Carrying a lower bound's operators from one molecule to another: 8 electrons in 7 orbitals of diaminocarbene with its N1–C and C–N3 bonds stretched to 2.60 Å

Diaminocarbene (CH₄N₂, SMILES N[C]N, with its heavy atoms numbered from the left), with its N1–C and C–N3 bonds stretched from 1.33 to 2.60 Å. We keep 8 electrons in 7 delocalized RHF/cc-pVDZ orbitals, named by their main parts, and freeze the other 16. Filled in the mean field: 1 = σ(N1–C) + σ(C–N3), 2 = σ(N1–C) − σ(C–N3), 3 = p(N1) + p(N3), 4 = p(N1) − p(N3). Empty: 5 = σ*(N1–C) − σ*(C–N3), 6 = p(C), 7 = σ*(N1–C) + σ*(C–N3).

Let a_p and b_p remove an up and a down electron from orbital p, and E_pq = a_p†a_q + b_p†b_q. Then H = Σ h_pq E_pq + ½ Σ (pq|rs) (E_pq E_rs − δ_qr E_ps) is defined by these rounded integrals, with h_pq = h_qp and (pq|rs) = (qp|rs) = (rs|pq). Any others are set to zero. That can drop small repulsion integrals, apart from their mean field, which we add to h. With that and the rounding, this H is only a model of the active space. Energies are in millihartree.
h11 = −2372, h22 = −2388, h33 = −2368, h44 = −2371, h55 = −2310, h66 = −2085, h77 = −2258, h15 = −180, h27 = −186, h36 = 36
(11|11) = 335, (11|22) = 322, (11|33) = 282, (11|44) = 281, (11|55) = 361, (11|66) = 340, (11|77) = 347, (22|22) = 328, (22|33) = 289, (22|44) = 289, (22|55) = 339, (22|66) = 321, (22|77) = 351, (33|33) = 375, (33|44) = 379, (33|55) = 281, (33|66) = 202, (33|77) = 272, (44|44) = 383, (44|55) = 280, (44|66) = 197, (44|77) = 271, (55|55) = 411, (55|66) = 410, (55|77) = 393, (66|66) = 599, (66|77) = 432, (77|77) = 430
(12|12) = 104, (13|13) = 11, (14|14) = 10, (15|15) = 128, (16|16) = 12, (17|17) = 58, (23|23) = 11, (24|24) = 11, (25|25) = 72, (26|26) = 10, (27|27) = 119, (34|34) = 259, (35|35) = 9, (36|36) = 9, (37|37) = 8, (45|45) = 9, (46|46) = 5, (47|47) = 8, (56|56) = 20, (57|57) = 75, (67|67) = 21
(11|15) = −25, (11|27) = −11, (11|36) = 4, (22|27) = −7, (33|15) = 72, (33|27) = 72, (33|36) = −26, (44|15) = 76, (44|27) = 75, (44|36) = −27, (55|15) = −62, (55|27) = −40, (55|36) = 11, (66|15) = −150, (66|27) = −145, (66|36) = 43, (77|15) = −57, (77|27) = −73, (77|36) = 15
(12|17) = 61, (12|25) = 73, (12|34) = 134, (12|46) = −17, (12|57) = 83, (13|24) = 11, (13|35) = 9, (13|47) = 9, (13|56) = −4, (14|23) = 11, (14|37) = 9, (14|45) = 9, (14|67) = −2, (15|27) = 109, (15|36) = −27, (16|35) = −2, (16|56) = −15, (17|25) = 64, (17|34) = 98, (17|46) = −14, (17|57) = 47, (23|37) = 9, (23|45) = 10, (23|67) = −4, (24|35) = 10, (24|47) = 9, (24|56) = −2, (25|34) = 113, (25|46) = −16, (25|57) = 56, (26|37) = −2, (26|67) = −14, (27|36) = −27, (34|46) = −36, (34|57) = 109, (35|47) = 9, (37|45) = 9, (45|67) = −2, (46|57) = −15

E₀ is the lowest energy of this finite-basis H for 8 electrons with total spin 0. ⟨H⟩ is linear in the moments γ_pq = ⟨E_pq⟩ and Γ(pq|rs) = ⟨E_pq E_rs⟩ − δ_qr γ_ps, the spin-free one- and two-electron reduced density matrices (RDMs). As H is real, we can take the state to be real, with γ_pq = γ_qp and Γ(pq|rs) = Γ(rs|pq) = Γ(qp|sr). Minimizing ⟨H⟩ over all values of the moments that meet a chosen set of necessary conditions is a semidefinite program, and gives a lower bound (the variational 2-RDM method, or bootstrap).

Our operators are the excitations E_pq, the triplet excitations M_pq = √6 b_p†a_q, the singlet pairs S_pq = b_q a_p + b_p a_q, the triplet pairs T_pq = √6 a_q a_p, the hole pairs S† and T†, and c_p = √2 a_p and c†. The square roots only clear fractions. Averaging a state over all directions of its spin leaves γ and Γ unchanged, so we always do so, for trial states too. Then γ and Γ determine the averages of our operators' products. Normal ordering gives
⟨M_pq†M_rs⟩ = 3δ_pr γ_qs − Γ(qp|rs) − 2Γ(qs|rp)
⟨S_pq†S_rs⟩ = Γ(pr|qs) + Γ(ps|qr)

The N-representability conditions that we impose are:
- Sum rules, two for the number of electrons and one for the total spin: Σ γ_pp = 8, Σ_r Γ(pq|rr) = 7γ_pq and Σ_r Γ(pr|rq) = −2γ_pq.
- Box bounds: 0 ≤ γ_pp ≤ 2, 0 ≤ Γ(pp|qq) ≤ 4, and any other γ is within ±1 and Γ within ±2.
- ⟨A†A⟩ ≥ 0 for each single operator A above.
- The square O†O has ⟨O†O⟩ ≥ 0 for every real combination O of the operators in a chosen basis, so that their moment matrix ⟨A†B⟩ is positive semidefinite. It has a block for each type of operator, and the constant 1 counts as type E. Complete blocks give the P (S, T), Q (S†, T†) and G (E, M) conditions.

This H is small enough to diagonalize, so we do that first. To make a trial state, we take the main kets of the exact lowest state, and optimize and round their amplitudes. This trial state, which we don't normalize, gives an upper bound. In its kets, pq creates the singlet pair a_p†b_q† + a_q†b_p†, and pp creates a_p†b_p†.
ψ = 50|11 22 35 46⟩ − 33|13 22 46 55⟩ − 27|11 22 33 45⟩ + 26|11 27 35 46⟩ + 24|11 22 34 56⟩ − 17|13 27 46 55⟩ − 16|16 22 34 55⟩ + 14|14 22 33 55⟩ + 13|11 27 34 56⟩ − 13|11 36 45 77⟩ + 8|14 36 55 77⟩ − 8|16 27 34 55⟩ − 7|11 22 37 44⟩ − 7|11 27 33 45⟩ + 6|11 22 45 66⟩ − 6|11 34 56 77⟩ − 4|14 22 55 66⟩ + 4|16 34 55 77⟩ + 3|11 27 45 66⟩ + 3|13 22 44 57⟩ − 3|17 24 33 55⟩ + 2|11 23 44 77⟩ − 2|14 27 55 66⟩ + 2|22 37 44 55⟩ + |12 35 44 77⟩
Its energy is U ≈ −11231.471. The orbitals hold 1.71, 1.62, 1.10, 1.01, 1.28, 0.89 and 0.39 electrons. By the gap we mean U minus the lower bound, and by a gain or loss a rise or fall of the lower bound. We also solve with complete blocks beforehand, and use that bound and E₀ to judge our progress and decide when to stop.

We start from 49 operators, and add 13 by a quick search that, after each solve, takes the candidate with the highest estimated gain per operator. That gives this basis:
Complete blocks: S†, T†
Block E: 1, E15, E27, E33, E34, E36, E44, E51, E57, E66, E72, E75, E77
The bound is then −11502.8.

At each step we look for single operators or small groups that would rule out the current minimizer, and shortlist them, mainly by cheap estimates that use ψ. We try each candidate by solving again, and keep the one that raises the bound most per operator. Those that we show or work through are picked afterwards: the winner, and a sample that favours large gains and violations. Choices are made before rounding, and ties or very near ties are broken arbitrarily. Gains, losses and computed bounds follow from the rounded gaps, so a very small gain or loss shows as zero. Moments, matrix entries, weights and other diagnostics are each rounded from unrounded values, so they can disagree in the last digits, or show as zero when small. Numbers are computed in floating point unless they are called proved. Proved bounds are rounded outwards, and the windows between them come from the printed numbers, as do percentages. By the minimizer we mean the optimal moments, taken near their analytic centre if they aren't unique.

In tables, O combines the new operators, and perhaps some already in the basis, so that its square has a negative average at the minimizer.

Steps 1 to 16, showing only what we keep:
step | gap | add | O | ⟨O†O⟩ | in ψ | gain
1 | 271.3 | E25 | E25 + 0.8 E75 | −1.3 | 0.13 | 36.4
2 | 234.9 | E17 | E17 + 0.7 E57 | −0.87 | 0.012 | 25.5
3 | 209.4 | E43 | E43 + E57 + 0.8 E34 | −0.89 | 0.20 | 22.9
4 | 186.5 | E21 | E57 + 0.8 E21 | −1.2 | 0.35 | 36.4
5 | 150.1 | E46 | E46 − 0.9 E75 − 0.6 E25 | −1.6 | 1.7 | 21.9
6 | 128.2 | E52 | E17 + 0.8 E43 + 0.6 E52 + 0.5 E57 | −0.43 | 0.20 | 18.1
7 | 110.1 | E12 | E57 + 0.9 E12 + 0.6 E21 | −0.76 | 0.13 | 16.8
8 | 93.3 | E71 | E17 − 0.5 E12 + 0.4 E34 + 0.4 E43 + 0.4 E71 | −0.13 | 0.23 | 10.0
9 | 83.3 | E55 | E55 − 0.8 E33 + 0.7 E36 + 0.7 E66 − 0.5 E51 | −0.75 | 1.1 | 4.8
10 | 78.5 | E63 | E15 − 0.4 E66 − 0.3 E63 + 0.2 E51 | −0.059 | 0.16 | 3.8
11 | 74.7 | S66, S77 | S77 + 0.9 S66 | −3.1 | 0.17 | 6.9
12 | 67.8 | S55 | S55 + S66 | −1.7 | 1.2 | 4.9
13 | 62.9 | S15, S27 | S55 + 0.9 S66 − 0.8 S27 − 0.7 S15 | −1.5 | 0.82 | 9.9
14 | 53.0 | S11 | S77 − 0.7 S15 − 0.5 S27 + 0.4 S11 | −0.35 | 0.45 | 4.0
15 | 49.0 | S22 | S27 − 0.7 S66 − 0.4 S22 | −0.27 | 0.069 | 3.5
16 | 45.5 | E64 | E57 − 0.5 E52 − 0.5 E75 + 0.4 E46 − 0.4 E64 | −0.19 | 0.59 | 3.2

With 18 operators added, the gap is 42.3. We stop here, and accept this gap against the 19.47 that complete blocks would leave. We try removing each operator in turn, and drop T12† and T34†, which add little. The gap is then 42.6.

The dual solution is a certificate: it writes ⟨H⟩ as the bound plus nonnegative terms, such as weighted squares. A term's slack is its value in ψ, so the slacks add up to the gap and show where the bound, or ψ, falls short. In a tight certificate, an operator's square can therefore have a large weight only if the operator nearly annihilates ψ. A certificate's split into squares isn't unique, so squares that we quote in different places can come from different splits.

The sum-of-squares certificate for the conditions that we chose, rounded to rational numbers and verified in exact arithmetic, proves E₀ ≥ −11274.1. These are some of its main squares:
weight | operator | slack
91 | E15 + 0.85 E27 − 0.73 E66 − 2 + … | 1.8
74 | E43 + 0.97 E34 + 0.8 E25 + 0.74 E17 + … | 3.2
62 | S23† + 0.56 S14† + 0.52 S37† + 0.36 S45† + … | 0.4
61 | S24† + 0.56 S13† + 0.53 S47† + 0.37 S35† + … | 0.5
The operator S23† + 0.5 S37† puts an electron into the combination of orbitals φ2 + 0.5φ7 (where φ_p is orbital p), which already holds 1.98 electrons. So its square averages to only 0.0023 in ψ, against 0.19 for S23† alone.
The operator S24† + 0.5 S47† puts an electron into the combination of orbitals φ2 + 0.5φ7, which already holds 1.98 electrons. So its square averages to only 0.0066 in ψ, against 0.19 for S24† alone.

With the trial state, we have proved −11274.1 ≤ E₀ ≤ −11231.4, a window of 42.7. Our earlier diagonalization gave E₀ ≈ −11236.3, so the lower bound is off by 37.8 and the upper by 4.9.

The next molecule: The molecule CH₅BOS (SMILES BOSC). Bond lengths in Å: B–H5 1.17; B–H6 1.18. We keep 8 electrons in 7 delocalized RHF/cc-pVDZ orbitals, named by their main parts, and freeze the other 32. Filled in the mean field: 1 = σ(B–H6) + σ(B–H5), 2 = σ(B–H6) − σ(B–H5), 3 = p(O) + p(S), 4 = p(O) − p(S). Empty: 5 = σ*(B–H6) + σ*(B–H5), 6 = p(B), 7 = σ*(B–H6) − σ*(B–H5). We choose molecules whose active orbitals, when localized, have the same pattern of σ and π bonds, if any. We number each one's orbitals to match the last as well as we can, by their integrals and mean-field density, and carry each operator over by those numbers. H now has these integrals:
h11 = −2815, h22 = −2665, h33 = −2840, h44 = −2110, h55 = −2006, h66 = −2435, h77 = −2011, h12 = −15, h15 = −187, h17 = 7, h25 = 8, h27 = −196, h34 = −237, h36 = 62, h46 = −38, h57 = −13
(11|11) = 507, (11|22) = 475, (11|33) = 256, (11|44) = 176, (11|55) = 497, (11|66) = 409, (11|77) = 461, (22|22) = 480, (22|33) = 265, (22|44) = 181, (22|55) = 468, (22|66) = 387, (22|77) = 471, (33|33) = 595, (33|44) = 341, (33|55) = 253, (33|66) = 372, (33|77) = 321, (44|44) = 427, (44|55) = 174, (44|66) = 223, (44|77) = 203, (55|55) = 513, (55|66) = 407, (55|77) = 465, (66|66) = 469, (66|77) = 425, (77|77) = 511
(12|12) = 157, (15|15) = 92, (16|16) = 48, (17|17) = 47, (25|25) = 76, (26|26) = 15, (27|27) = 90, (34|34) = 74, (36|36) = 63, (46|46) = 17, (56|56) = 42, (57|57) = 97, (67|67) = 15
(11|12) = 16, (11|15) = 37, (11|17) = −7, (11|25) = −12, (11|34) = 42, (11|36) = 36, (11|46) = 34, (11|57) = 9, (22|12) = −16, (22|17) = 4, (22|25) = 7, (22|34) = 44, (22|36) = 29, (22|46) = 30, (22|57) = −12, (33|15) = 26, (33|27) = 55, (33|34) = 109, (33|36) = −113, (33|46) = −42, (44|12) = 8, (44|15) = 10, (44|27) = 26, (44|34) = −45, (44|36) = −33, (44|46) = −31, (44|57) = 7, (55|12) = 10, (55|15) = 28, (55|17) = −7, (55|25) = −10, (55|27) = −12, (55|34) = 42, (55|36) = 37, (55|46) = 35, (55|57) = 6, (66|15) = 77, (66|27) = 69, (66|34) = 75, (66|36) = 12, (66|46) = 26, (77|12) = −10, (77|15) = 19, (77|17) = 6, (77|25) = 8, (77|27) = 36, (77|34) = 60, (77|36) = 21, (77|46) = 28, (77|57) = −8
(12|15) = −8, (12|17) = −35, (12|25) = −78, (12|27) = 8, (12|34) = −6, (12|57) = 113, (13|16) = 11, (13|56) = 9, (14|16) = 8, (14|56) = 7, (15|25) = 5, (15|27) = 63, (15|34) = 10, (15|36) = 12, (15|46) = 10, (15|57) = −7, (16|35) = 9, (16|45) = 7, (16|56) = 41, (17|25) = 51, (17|57) = −39, (23|26) = 4, (23|67) = 4, (25|27) = −6, (25|57) = −70, (26|37) = 4, (26|67) = 12, (27|34) = 15, (27|36) = 5, (27|46) = 6, (27|57) = 9, (34|36) = −33, (35|56) = 9, (36|46) = 29, (37|67) = 4, (45|56) = 7

As before, we first diagonalize H, solve with complete blocks, and make a trial state:
ψ = 200|11 22 33 44⟩ − 10|11 22 44 66⟩ − 10|11 33 44 55⟩ − 10|11 33 44 77⟩ − 10|22 33 44 55⟩ − 8|22 33 44 66⟩ + 7|12 33 44 57⟩ + 6|11 22 34 66⟩ − 4|11 22 33 66⟩ + 4|11 22 36 44⟩ − 4|22 33 44 77⟩ + 3|11 22 33 46⟩ + 2|13 22 44 56⟩ + 2|14 22 33 56⟩ + |11 23 44 67⟩ − |11 27 33 46⟩ − |15 27 33 44⟩ + |33 44 55 77⟩
Its energy is U ≈ −12567.484, and its correlation energy, counted from its first ket, is 30. The orbitals hold 1.98, 1.98, 1.99, 2.00, 0.02, 0.01 and 0.01 electrons, each rounded separately.

With the same 78 operators, the bound is −12588.10 and the gap is 20.62. This is what removing some of them would lose, for the last H and for this one:
operator | loss before | loss now
E36 | 53.0 | 4.20
E43 | 99.2 | 0.11
E63 | 7.3 | 0.67
E71 | 10.8 | 2.33
E75 | 61.7 | 22.4
S27† | 130.9 | 32.8
S36† | 59.1 | 217.7
S77† | 46.9 | 18.8
T23† | 14.6 | 0.11
T25† | 13.1 | 0.39

If a square averages to −v at the minimizer, forcing it up to zero should raise the bound by about kv²/2, where k is its stiffness. A new operator often gains more than that, since it allows other squares too. One extra solve gives the stiffness of every square: 1/k = gᵀ(∇²Φ)⁻¹g, where g is the gradient of that average with respect to the independent moments, and Φ = −μ Σ log det is the interior-point solver's barrier, summed over the blocks and scalar inequalities, at the central path's point with μ = gap/200.

Step 1. The gap is 20.62. We try 18 candidates, and show 7.
(a) The minimizer has Γ(35|65) = −0.085 (0.00 in ψ; coefficient 18 in ⟨H⟩, counting every term with this moment), Γ(33|66) = 0.06, Γ(36|63) = −0.02 and Γ(55|55) = 0.02. For O = S36 + S55,
⟨O†O⟩ = [Γ(33|66) + Γ(36|63)] + 2Γ(55|55) + 4Γ(35|65) = 0.04 + 0.04 − 0.34 = −0.26, against 0.028 in ψ.
Adding S36 would give the enlarged matrix the lowest eigenvalue −0.17, whose eigenvector's square has stiffness 67, which suggests a gain of 1.0. It gains 1.28.
(b) The minimizer has Γ(56|76) = −0.25 (0.00 in ψ; coefficient 0 in ⟨H⟩), Γ(55|77) = 0.02, Γ(57|75) = 0.00 and Γ(66|66) = 0.04. For O = S57 + 0.9 S66,
⟨O†O⟩ = [Γ(55|77) + Γ(57|75)] + 1.62Γ(66|66) + 3.6Γ(56|76) = 0.02 + 0.06 − 0.90 = −0.82, against 0.031 in ψ.
Adding S57 would give eigenvalue −0.45 and stiffness 0.34, so we expect 0.03. It gains 0.04. The new minimizer satisfies this square mainly by moving Γ(56|76) from −0.25 to −0.01.
Gains from other candidates: E45 and E65 → 1.46; M36, M46 and M55 → 2.38; M46 and M55 → 1.48; M56 and M67 → 0.03; T15 and T27 → 1.95.
We keep S36, which takes a singlet pair from p(O) + p(S) and p(B). Since S36 takes an electron from the nearly empty p(B), it nearly annihilates ψ, and its square averages to only 0.0084 there. The new certificate has S36 in the square of S15 + 0.48 S55 + 0.29 S27 + 0.18 S77 + 0.14 S36 + …, with weight 72, and its cross terms with S36 supply 6.9 of the coefficient 8 of Γ(37|67) in ⟨H⟩.

Step 2. The gap is 19.34. We try 17 candidates, and show 7.
Terms with most slack, taking at most one from each block: the square of S16† + 0.84 S13† + 0.69 S45† + 0.5 S14† + … with weight 36 has 2.5; the square of E21 + 0.9 E57 − 0.89 E17 − 0.54 E25 + … with weight 48 has 1.5; the square of S15 + 0.18 S27 − 0.17 S77 − 0.12 S55 + … with weight 170 has 1.3.
(a) The minimizer has Γ(56|76) = −0.26 (0.00 in ψ; coefficient 0 in ⟨H⟩), γ66 = 0.04, γ77 = 0.02, Γ(55|66) = 0.02, Γ(56|65) = −0.02, Γ(66|77) = 0.03 and Γ(67|76) = −0.01. For O = M67 − 0.9 M56,
⟨O†O⟩ = [3γ77 − 2Γ(66|77) − Γ(67|76)] + 0.81[3γ66 − 2Γ(55|66) − Γ(56|65)] + 5.4Γ(56|76) = 0.01 + 0.08 − 1.40 = −1.31, against 0.07 in ψ.
Adding M56 and M67 would give eigenvalue −0.72 and stiffness 0.14, so we expect 0.04. They gain 0.03. The new minimizer satisfies this square mainly by moving Γ(56|76) from −0.26 to 0.00.
(b) The minimizer has Γ(45|65) = −0.10 (0.00 in ψ; coefficient 14 in ⟨H⟩), Γ(44|66) = 0.07, Γ(46|64) = −0.02 and Γ(55|55) = 0.02. For O = S46 + S55,
⟨O†O⟩ = [Γ(44|66) + Γ(46|64)] + 2Γ(55|55) + 4Γ(45|65) = 0.05 + 0.04 − 0.40 = −0.31, against 0.032 in ψ.
Adding S46 would give eigenvalue −0.18 and stiffness 62, so we expect 1.0. It gains 0.94.
(c) The minimizer has Γ(45|56) = −0.13 (0.00 in ψ; coefficient 14 in ⟨H⟩) and Γ(35|56) = −0.12 (0.00 in ψ; coefficient 18 in ⟨H⟩). For A = M55, B = M46 and C = M36,
⟨A†A⟩ = 3γ55 − 3Γ(55|55) = 0.00
⟨A†B⟩ = −2Γ(45|56) − Γ(46|55) = 0.26, ⟨B†B⟩ = 3γ66 − 2Γ(44|66) − Γ(46|64) = 0.02
⟨A†C⟩ = −2Γ(35|56) − Γ(36|55) = 0.25, ⟨B†C⟩ = −2Γ(34|66) − Γ(36|64) = 0.03, ⟨C†C⟩ = 3γ66 − 2Γ(33|66) − Γ(36|63) = 0.04
So O = A − 0.7B − 0.6C has ⟨O†O⟩ = −0.61, against 0.041 in ψ.
Adding M36, M46 and M55 would give eigenvalue −0.33 and stiffness 59, so we expect 3.2. They gain 2.84.
Gains from other candidates: E45 and E65 → 1.64; M46 and M55 → 1.64; S57 → 0.03; T15 and T27 → 1.70.
We keep M36, M46 and M55. The operator M36 − 1.5 M46 puts an electron into the combination of orbitals φ3 − 1.5φ4, which already holds 2.00 electrons. So its square averages to only 0.00044 in ψ, against 0.021 for M36 alone. The new certificate has M36 in the square of M46 − 0.65 M36 + 0.11 M55, with weight 57, and its cross terms with M36 supply 16 of the coefficient 18 of Γ(35|56) in ⟨H⟩.

Steps 3 and 4, showing only what we keep:
step | gap | add | O | ⟨O†O⟩ | in ψ | gain
3 | 16.50 | T15, T27 | T15 + T27 | −0.045 | 0.0040 | 1.99
4 | 14.51 | M15, M27, M51, M72 | M27 + 0.5 M15 − 0.1 M51 − 0.1 M72 | −0.10 | 0.017 | 2.71

With 10 operators added, the gap is 11.80. We stop here to keep the program small. We try removing each operator in turn, and drop 14 that add little. We keep these, with a gap of 12.39:
Complete blocks: S†
Block E: 1, E12, E15, E17, E21, E25, E27, E33, E34, E36, E43, E44, E46, E51, E52, E55, E57, E63, E64, E66, E71, E72, E75, E77
Block M: M15, M27, M36, M46, M51, M55, M72
Block S: S11, S15, S22, S27, S36, S55, S66, S77
Block T: T15, T27
Block T†: T17†, T23†, T24†, T25†, T26†

The sum-of-squares certificate for the conditions that we chose, rounded to rational numbers and verified in exact arithmetic, proves E₀ ≥ −12579.88. These are some of its main squares:
weight | operator | slack
271 | E27 + 0.49 E15 + 0.19 E66 − 0.55 + … | 0.5
181 | S12† − 0.14 S25† + 0.1 S57† − 0.07 S15† + … | 0.3
164 | E25 + 0.76 E17 − 0.54 E21 − 0.38 E57 + … | 0.8
132 | S11† + 0.32 S22† − 0.1 S15† + 0.08 S66† + … | 1.0
Since E27 takes an electron from the nearly empty orbital 7, it nearly annihilates ψ, and its square averages to only 0.0091 there.

With the trial state, we have proved −12579.88 ≤ E₀ ≤ −12567.48, a window of 12.40, or 41% of ψ's correlation energy. Our earlier diagonalization gave E₀ ≈ −12568.11, so the lower bound is off by 11.77 and the upper by 0.63.

Here is a summary, with the gap that each H has if we give it the final basis, or complete blocks:
molecule | gap at first | added | dropped | kept | gap then | with the final basis | with complete blocks
1 | 271.3 | 18 | 2 | 78 | 42.6 | 95.3 | 19.47
2 | 20.62 | 10 | 14 | 74 | 12.39 | 12.39 | 4.29